Delsarte–Yudin and Cohn–Woo three-point bounds for 9 axes on ℝP² with the Yukawa repulsion exp(−3r)/r

N = 9 undirected axes in ℝ³ act as classical particles. Two at an angle θ have the distance r = sin θ. The energy E sums exp(−3r)/r over all 36 pairs, and E₀ is its minimum.

Bounds are rounded outwards (lower ones down, upper ones up). The percentages that pairs and triples leave or close come from the printed bounds.

Write exp(−3r)/r as f(t), with t = cos²θ. The zonal polynomials of ℝP² are P₁ = (3t − 1)/2, P₂ = (35t² − 30t + 3)/8, P₃ = (231t³ − 315t² + 105t − 5)/16, P₄ = (6435t⁴ − 12012t³ + 6930t² − 1260t + 35)/128, … By the addition theorem, each structure factor S_k = 1 + (2/9) Σ_pairs P_k(t) is a sum of squares. For h = Σ c_k P_k,
E = 40.5 c₀ − 4.5 h(1) + Σ_pairs (f − h) + 4.5 Σ_(k≥1) c_k S_k,
so E₀ ≥ 40.5 c₀ − 4.5 h(1) if h ≤ f and c₁, c₂, … ≥ 0.

Where should h touch f? The uniform moments are ⟨t^j⟩ = 1/3, 1/5, 1/7, … If S₁ to S_m vanished, a particle's 8 partners would have Σ t^j = 9⟨t^j⟩ − 1 = 2, 4/5, 2/7, … up to j = m. Rule m, the Gauss or Radau quadrature for these sums, puts w partners at each root t of a polynomial. As f's derivatives are nonnegative, its Hermite interpolant there is an h ≤ f. Each has c_k ≥ 0, and proves E₀ ≥ 4.5 Σ w f. The last column is the rule's own 1 + Σ w P_(m+1)(t), which no real configuration can make negative. All entries are calculated from the unrounded t and w.
m | polynomial | t (w) | f(t) | lower bound | S_(m+1)
1 | 4t − 1 | 1/4 (8) | 0.08593 | 3.093 | −1.3
2 | t(5t − 2) | 0 (3), 2/5 (5) | 0.04979, 0.1264 | 3.5159 | 0.49
At m = 3, 35t² − 10t − 1 has a root outside (0, 1). Rule 2 has S₄ = 3.2, S₅ = −0.59, S₆ = 0.84, S₇ = 1.4, S₈ = 1.9. Imposing S_k ≥ 0 up to k = 14 gives 3.5283.

For an explicit h of degree 2, round the nodes to 0, 0.4, 0.4 (doubled where h is tangent). Calculated unrounded and shown to 5 decimals, f's divided differences are
order 0: 0.04979, 0.12639, 0.12639
order 1: 0.19151, 0.35008
order 2: 0.39643
h = 0.04979 + 0.19151t + 0.39643t(t − 0.4)
= 0.04979 + 0.03294t + 0.39643t²
= 0.14005 + 0.24849 P₁ + 0.09061 P₂.
Here f − h = t(t − 0.4)² f⁽³⁾(ξ)/6 ≥ 0, h(1) = 0.47915 and E₀ ≥ 3.515.

Could real particles follow rule 2? Call its shells A, B. The polynomials ℓ_a = Σ ℓ_ak P_k that are 1 on shell a and 0 on the others are 0.1667 − 1.6667 P₁, 0.8333 + 1.6667 P₁. Sums of their products would be uniform averages, so a pair in shell c, at t, would carry 9 Σ ℓ_ak ℓ_bk P_k(t)/n_k − ℓ_a(1)δ_bc − ℓ_b(1)δ_ac triangles with the other sides a and b, where n_k = 1, 5 counts harmonics. The table uses the unrounded t and ℓ.
ab on c | Gram determinant (best signs) | count
AA on A | 1 | 0.75
AB on A | 0.6 | 1.25
BB on A | 0.2 | 3.75
AA on B | 0.6 | 0.75
AB on B | 0.2 | 2.25
BB on B | 0.306 | 1.75
The counts aren't all integers.

For three distinct particles x, y, z let u = x·y, v = x·z, p = y·z − uv and q = (1 − u²)(1 − v²). The zonal polynomials of the azimuths about x become Q₀ = 1, Q₁ = p, Q₂ = 2p² − q, Q₃ = 4p³ − 3pq, Q₄ = 8p⁴ − 8p²q + q², Q₅ = 16p⁵ − 20p³q + 5pq², … Averaged over triples, for i, j of the parity of k, M_k[i, j] = 7⟨u^i v^j Q_k⟩ + ⟨u^(i+j) (1 − u²)^k⟩ is positive semidefinite, by the same addition theorem, and the Gram determinant requires q ≥ p². A semidefinite program adds this up to total degree D, and interval arithmetic verifies its bound.
D | moments | nearest shells t (w) with w > 0.06, uncertified | lower bound | seconds
8 | 14 | 0.01 (3.2), 0.41 (4.8) | no gain | 0.3
12 | 33 | 0.01 (2.8), 0.16 (0.6), 0.42 (4.5) | 3.5440 | 0.5
16 | 63 | 0.002 (2.1), 0.05 (1.2), 0.26 (0.6), 0.42 (4), 0.53 (0.2) | 3.5627 | 0.8
20 | 107 | 0 (1.9), 0.04 (1.1), 0.15 (0.6), 0.4 (3.1), 0.47 (1.3) | 3.5646 | 9.1
24 | 168 | …, 0.03 (1), 0.12 (0.6), 0.31 (0.5), 0.42 (3.7), 0.5 (0.4) | 3.5656 | 26

The best of 1000 numerical descents has, numerically, the point group D3d, 3 kinds of site (3 + 3 + 3) and the Delaunay coordinations 5 (×6), 6 (×3). Its pairs lie at t = 0.00011 (×3), 0.00041 (×6), 0.01687 (×3), 0.16650 (×3), 0.29531 (×6), 0.41360 (×3), 0.41641 (×6), 0.47435 (×3), 0.51538 (×3), where f = 0.04980, 0.04983, 0.05151, 0.07081, 0.09600, 0.1313, 0.1323, 0.1567, 0.1780 (at the unrounded t). Its verified energy gives 3.5656 ≤ E₀ ≤ 3.5830. Pairs alone leave 1.5% of the upper bound. Triples close 0% of that at D = 8, 28.7% at D = 12, 62.9% at D = 16, 66.4% at D = 20 and 68.2% at D = 24, leaving 0.49%.

At D = 16 the gain over pairs (uncertified) falls to under 1% without M₁, 20% without M₂, under 1% without M₃, 52% without M₄ and 36% without M₅. It stays above 95% without any one of q ≥ p² and M₀. These tests don't cover the other constraints. At D = 24, S₁ to S₆ are 0.0044, 0.021, 0.66, 2.6, 0.24, 0.40 in the relaxed optimum and 0.011, 0.0041, 0.74, 2.5, 0.052, 0.98 in the trial. On the trial, the certificate's slack comes from M₅ (38%), M₄ (18%), M₁ (15%), penalized triangles (14%) and smaller terms (15%). No pair's slack can exceed the gap, so interval bounds on it show that a ground state has every r ≥ 0.34.